Moment hierarchy for a compass-type model on the diamond-decorated triangular lattice, K = (1, 1)

Spins 1/2 with Pauli matrices σ = (X, Y, Z) sit on the infinite triangular lattice with every bond replaced by a bonded pair of sites, each joined to both its ends. Its 2D cell has seven sites (A, B1 to B6), and B1(0,1) is B1 shifted by (0,1) cells. Each cell's 15 bonds form two symmetry classes:
class 1, K₁ = 1: x-bonds A–B1, A–B2, A–B3, A–B4, A–B5, A–B6; y-bonds A–B1(0,1), A–B2(1,−1), A–B3(−1,0), A–B4(−1,0), A–B5(1,−1), A–B6(0,1) (making a connected net)
class 2, K₂ = 1: z-bonds B1–B6, B2–B5, B3–B4 (making dimers)
H = Σ K σᵞᵢσᵞⱼ counts each bond once. Here γ is the bond's own axis. Bound the ground-state energy per site, e.

Bounds and proved ranges are rounded outwards (lower ends down, upper ends up). Gaps and percentages come from the printed numbers.

Let k₁, k₂ be the means of ⟨σᵞσᵞ⟩ over each class. Then e = (12/7)k₁ + (3/7)k₂. A symmetry that permutes the bonds' axes permutes X, Y and Z with them, by a rotation that includes time reversal if the permutation is odd. Squares give a first bound. Products are symmetrized, so that anticommuting strings cancel, and a string outside H is bounded by ±1.
Call B1 site 0 and A, A(0,−1), B6 sites 1 to 3, with T₁ = X₀X₁+Y₀Y₂ and T₂ = Z₀Z₃. For V = 1.5 + T₁ + 0.5 T₂,
  0 ≤ V² = 2.25 + 3T₁ + 1.5 T₂ + T₁² + T₁T₂ + 0.25 T₂².
On average T₁ = 2k₁, T₂ = k₂, T₁² = 2, T₁T₂ = 0 and T₂² = 1, so 6k₁ + 1.5 k₂ ≥ −4.5.
Multiplying by 2/7 gives e ≥ −1.2858.

Any state bounds e from above. These repeat a unit along the given cell vectors, perhaps with commuting or disjoint gates on top, so that interval arithmetic can evaluate them on the infinite lattice.
optimized unit | repeated by | e ≤
seven unentangled spins | (1,0) (0,1) | −0.8571
seven spins with 15 commuting gates exp(−iθSᶻSᶻ), one a bond, in local axes | (1,0) (0,1) | −1.0450
one 16-site and one 12-site cluster | (2,−4) (1,0) | −1.0454
one 15-site and one 13-site cluster joined by three 4-site gates | (2,0) (0,2) | −1.0682

The matrix ⟨P†Q⟩ over any list of operators is positive semidefinite in every state. A ground state averaged over symmetries keeps its energy, so entries can be equated under translations and 24 point operations, and many vanish or coincide by spin symmetries and time reversal. Optimizing over the remaining entries, or moments, is a semidefinite program, whose dual certificate is verified in interval arithmetic. Lists are centred on A and B1, with 1 included, and reach is the sum of an operator's sites' distances from the centre, in bonds. For example, with A, B1, B1(0,1), B2 as sites 0 to 3, the matrix's real part includes
P \ Q | X₀ | X₁ | X₃ | iZ₀Y₂
X₀ | 1 | k₁ | k₁ | k₁
X₁ | k₁ | 1 | ⟨X₁X₃⟩ | 0
X₃ | k₁ | ⟨X₁X₃⟩ | 1 | 0
iZ₀Y₂ | k₁ | 0 | 0 | 1

rung | operators added (how many at each centre) | moments | e ≥ | relative gap to −1.0682 | uncertified k₁, k₂ | seconds
1 | X, Y, Z to reach 1 (39+12); H's own bond strings to reach 1 (12+3) | 5 | −1.2858 | 20% | −0.67, −0.33 | <0.1
2 | X, Y, Z to reach 6 (543+606); H's own bond strings to reach 8 (150+161) | 258 | −1.2858 | 20% | −0.67, −0.33 | 0.6
3 | other Pauli strings on bonds to reach 5 (720+440) | 424 | −1.1739 | 9.9% | −0.53, −0.61 | 1
4 | products of spins two steps apart to reach 3 (594+369) | 728 | −1.1694 | 9.5% | −0.53, −0.62 | 2
5 | three-spin products to reach 4 (2268+1188) | 894 | −1.1098 | 3.9% | −0.52, −0.53 | 4
6 | other Pauli strings on bonds to reach 9 (2064+1640); products of spins two steps apart to reach 6 (4266+2979); three-spin products to reach 5 (2268+3618) | 2613 | −1.1068 | 3.6% | −0.51, −0.53 | 29
Three-spin products live on connected triples.

Starting from rung 5's −1.1098, each group of operators is either dropped or extended by one shell, and the extensions' gains were used to choose rung 6:
operators | e ≥ if dropped | next reach (how many) | moments | e ≥ if extended
X, Y, Z | −1.1098 | not run | – | –
H's own bond strings | −1.1114 | 9 (258+205) | 1104 | −1.1095
other Pauli strings on bonds | −1.1122 | 6 (912+440) | 976 | −1.1091
products of spins two steps apart | −1.1105 | 4 (1728+1251) | 1162 | −1.1080
three-spin products | −1.1694 | 5 (2268+3618) | 1664 | −1.1088
Dropping three-spin products costs most, 0.0596 or 143% of that rung's gap. Of the extensions that were run, that of products of spins two steps apart gains most, 0.0018 or 4.3% of that rung's gap. Adding other Pauli strings on bonds gained 0.1119 at first, but only 0.0024 of that is lost by dropping them now.

Rung 6 raises the −1.2858 worked out above to −1.1068, with a separate certificate that isn't printed. So −1.1068 ≤ e ≤ −1.0682, which is 0.2111 to 0.2497 below the unentangled state's −0.8571. Minimizing and maximizing a mean under rung 5 and e ≤ −1.0682 bounds it too.
symmetry-averaged mean | rung 6, uncertified | best trial state | proved range
k₁ | −0.512 | −0.489 | −0.553 to −0.442
k₂ | −0.534 | −0.537 | −0.723 to −0.282

At other values of K₂, rung 5 and a state with commuting gates, its repeating unit and angles chosen afresh for each row, give these bounds, beside the rung's uncertified means:
K₂ | e ≥ | e ≤ | relative gap | k₁ | k₂
0.25 | −0.9778 | −0.9321 | 4.9% | −0.55 | −0.26
0.5 | −1.0119 | −0.9582 | 5.6% | −0.54 | −0.37
0.75 | −1.0567 | −0.9963 | 6.1% | −0.53 | −0.46
1.25 | −1.1694 | −1.1027 | 6.0% | −0.50 | −0.58
1.5 | −1.2345 | −1.1678 | 5.7% | −0.48 | −0.63
2 | −1.3783 | −1.3152 | 4.8% | −0.45 | −0.71